A donor beside a square quantum well in a magnetic field

An electron between hard walls at z = 0 and 1 has H = ½(p + A)² − 1/r, with r measured from z = −0.25 on the axis, and A = (−y, x), in effective atomic units. In the continuum, enclose E, the lowest level with L_z = 0, measured from ½π² + 1.

Bounds are rounded outwards (lower ones down, upper ones up), with the costs Δ rounded down, and θ and the lowest K up. Percentages come from the printed bounds, and the one after “at most” is rounded up.

With ρ the distance in the plane, 1/r ≤ 1/ρ, and dropping the diamagnetic term gives the two-dimensional level n = 1/2, E ≥ −2 − 1, the last term being B(L_z − 1)/2.

Subband n is sin(nπz). The next six subbands, 2, 3, 4, 5, 6 and 7, cost 3, 8, 15, 24, 35 and 48 times ½π² more than the lowest, or at least Δ = 14.8, 39.4, 74, 118, 172 and 236. Hydrogen's ground state and the diamagnetic inequality give ⟨1/r⟩ ≤ √(2⟨K⟩) for the whole kinetic energy K. The ratio of that bound to K's excess over the threshold falls as K grows. So in the higher subbands it is greatest at their lowest K, about 20.8, where it's √41.6/14.8 ≤ θ = 0.44. So 0.56Δ is left after the attraction. Let V(ρ) be the elements of 1/r from the lowest subband, with V₁ the diagonal one. Keeping that subband alone, the planar well of depth V₁ bounds E from above. Completing a square with each higher subband's remaining cost gives the deeper well W = V₁ + ΣV²/(0.56Δ), which bounds it from below. The table shows three of the V. Its W sums five, unrounded, and charges the rest of the variance to the sixth Δ.
ρ | 1/ρ | V₁ | V to 2 | V to 3 | V to 4 | variance of 1/r | W | 0.44/ρ + 0.148 + 0.5ρ²
0.04 | 25.0 | 1.42 | 0.37 | 0.11 | 0.066 | 0.16 | 1.44 | 11.1
0.06 | 16.7 | 1.42 | 0.37 | 0.11 | 0.065 | 0.15 | 1.43 | 7.48
0.1 | 10.0 | 1.41 | 0.36 | 0.11 | 0.062 | 0.15 | 1.42 | 4.55
0.2 | 5.00 | 1.36 | 0.32 | 0.086 | 0.048 | 0.11 | 1.37 | 2.37
0.4 | 2.50 | 1.21 | 0.23 | 0.042 | 0.024 | 0.055 | 1.22 | 1.33
0.5 | 2.00 | 1.13 | 0.19 | 0.026 | 0.016 | 0.036 | 1.14 | 1.15
0.8 | 1.25 | 0.916 | 0.10 | 0.0046 | 0.0064 | 0.010 | 0.917 | 1.02
1 | 1.00 | 0.800 | 0.067 | 1.9e-4 | 0.0041 | 0.0045 | 0.801 | 1.09
2 | 0.500 | 0.467 | 0.014 | −0.0012 | 9.2e-4 | 1.9e-4 | 0.467 | 2.37
The last column is proved to exceed W, so E ≥ −1 − 0.148 − 0.44²/(2·0.5²) ≥ −1.536. The mean squared separation along z is 1·(31/48 − 0.5/π²) ≈ 0.595, so far out V₁ ≈ 1/ρ − 0.298/ρ³.

Fine staircases put V₁'s level between −0.94088 and −0.93734, so E ≤ −0.93734. All the V² add up to the variance of 1/r in the lowest subband, so W's sum can stop after a few terms, with the remainder charged to the next Δ:
terms | next Δ | lower | gap/binding | seconds
0 | 14.8 | −0.94444 | 0.76% | 0.4
1 | 39.4 | −0.94430 | 0.74% | 0.4
2 | 74 | −0.94429 | 0.74% | 0.4
3 | 118 | −0.94429 | 0.74% | 0.4
5 | 236 | −0.94429 | 0.74% | 0.4
So one subband misses at most 0.75% of the binding energy, which is taken at the upper bound. The staircases' own error is 51% of the last gap.

The one-subband state has ⟨ρ⟩ ≈ 0.794 and ⟨V₁⟩ ≈ 0.961, and ⟨V²⟩/Δ is 0.027/14.8 ≈ 0.0018 for 2, 0.0012/39.4 ≈ 3.0e-5 for 3, 4.1e-4/74 ≈ 5.5e-6 for 4, 6.8e-5/118 ≈ 5.8e-7 for 5 and 3.8e-5/172 ≈ 2.2e-7 for 6 (uncertified).

Moving the donor (at the centre only odd n couple):
its z | θ | lower | upper | gap/binding
0.5 | 0.25 | −1.9177 | −1.8800 | 2.0%
0.375 | 0.44 | −1.8733 | −1.7930 | 4.5%
0.25 | 0.44 | −1.6739 | −1.5865 | 5.5%
0.125 | 0.44 | −1.4052 | −1.3626 | 3.1%
0 | 0.44 | −1.1982 | −1.1811 | 1.4%
−0.25 | 0.44 | −0.94429 | −0.93734 | 0.74%